Frustrating spins 1 and 5/2 on an 8-site fragment of the triangular lattice

Sites 1, 2, 4, 5, 6, 8 have spin s = 1; sites 3, 7 have spin s = 5/2. H = Σ J Sᵢ·Sⱼ over 11 bonds:
J = 2 on 2–4, 4–6
J = 1 on 1–3, 2–3, 3–5, 4–5, 5–7, 6–7, 7–8
J = x on 2–5, 5–6
As x rises from 0, bound the first point x* at which the ground state's total spin changes.

Bounds are rounded outwards (lower ones down, upper ones up), and the intercepts and slopes of the states' lines are rounded up. Percentages come from the printed bounds.

Write H = A + xB. For x ≤ 0, Lieb–Mattis applies to the sublattices {1,2,5,6,8} and {3,4,7}, of spins 5×1 = 5 and 2×5/2 + 1 = 6, so S = 1. Let E be the lowest energy with S = 1, and F that of the other 11 sectors. Certified diagonalization (0.4 s) gives, at x = 0:
S | multiplets | energy ≥ | slope ⟨B⟩ ≤
0 | 140 | −22.942 | 1.821
1 | 386 | −24.891 | 1.881
2 | 545 | −23.600 | 1.882
3 | 595 | −21.716 | 1.876
4 | 547 | −19.221 | 1.864
The 7 sectors left out have energy ≥ −16.109.

Split B into solvable pieces, with S(…) summing spins:
  S₅·S(2,6) ≥ −1×(2 + 1) = −3
So B ≥ −3. By Weyl, F ≥ −23.6 − 3x while E's state at x = 0 gives E ≤ −24.89 + 1.881x, so x* ≥ 1.29/4.881 ≥ 0.264.

E and F are concave, so they lie above their chords and below their states' lines ⟨A⟩ + x⟨B⟩. The spin holds while one of E's lines is under F's chords, and has changed once one of F's lines is under E's chords. A coarse scan first finds the spin changed at x = 3, so start there.
x = 3: E ≥ −21.952 with line −13.862 − 2.696x, and F ≥ −22.56 (S = 2) with line −18.138 − 1.473x.
  −24.89 + 1.881x minus F's chord is −1.29 at 0 and 3.313 at 3, so x* ≥ 3×1.29/4.603 ≥ 0.84.
  −18.138 − 1.473x minus E's chord is 6.753 at 0 and −0.605 at 3, so x* ≤ 3×6.753/7.358 ≤ 2.76.
x = 2: E ≥ −21.357 with line −24.34 + 1.493x, and F ≥ −21.281 (S = 2) with line −19.121 − 1.079x.
  [0, 2] is safe: at worst, at 2, −21.354 < −21.281.
  −24.34 + 1.493x minus F's chord is −0.073 at 2 and 2.699 at 3, so x* ≥ 2 + 1×0.073/2.772 ≥ 2.02.
  −19.121 − 1.079x minus E's chord is 0.078 at 2 and −0.406 at 3, so x* ≤ 2 + 1×0.078/0.484 ≤ 2.17.
x = 2.2: E ≥ −21.078 with line −23.877 + 1.273x, and F ≥ −21.507 (S = 2) with line −18.931 − 1.17x.
  −24.34 + 1.493x minus F's chord is −0.073 at 2 and 0.4516 at 2.2, so x* ≥ 2 + 0.2×0.073/0.5246 ≥ 2.0278.
  −19.121 − 1.079x minus E's chord is 0.078 at 2 and −0.4168 at 2.2, so x* ≤ 2 + 0.2×0.078/0.4948 ≤ 2.0316.

So 2.0278 ≤ x* ≤ 2.0316. The width is 0.19% of the lower end, and Weyl's bound reached 13% of that end. To first order in x, S = 0 would cross at (−22.942 + 24.891)/(1.881 − 1.821) ≈ 32.5. Classical spins start to cant near 1.65. Further diagonalization finds a ground state with S = 2 at x = 2.04 and 3; S = 3 at x = 5 and 10.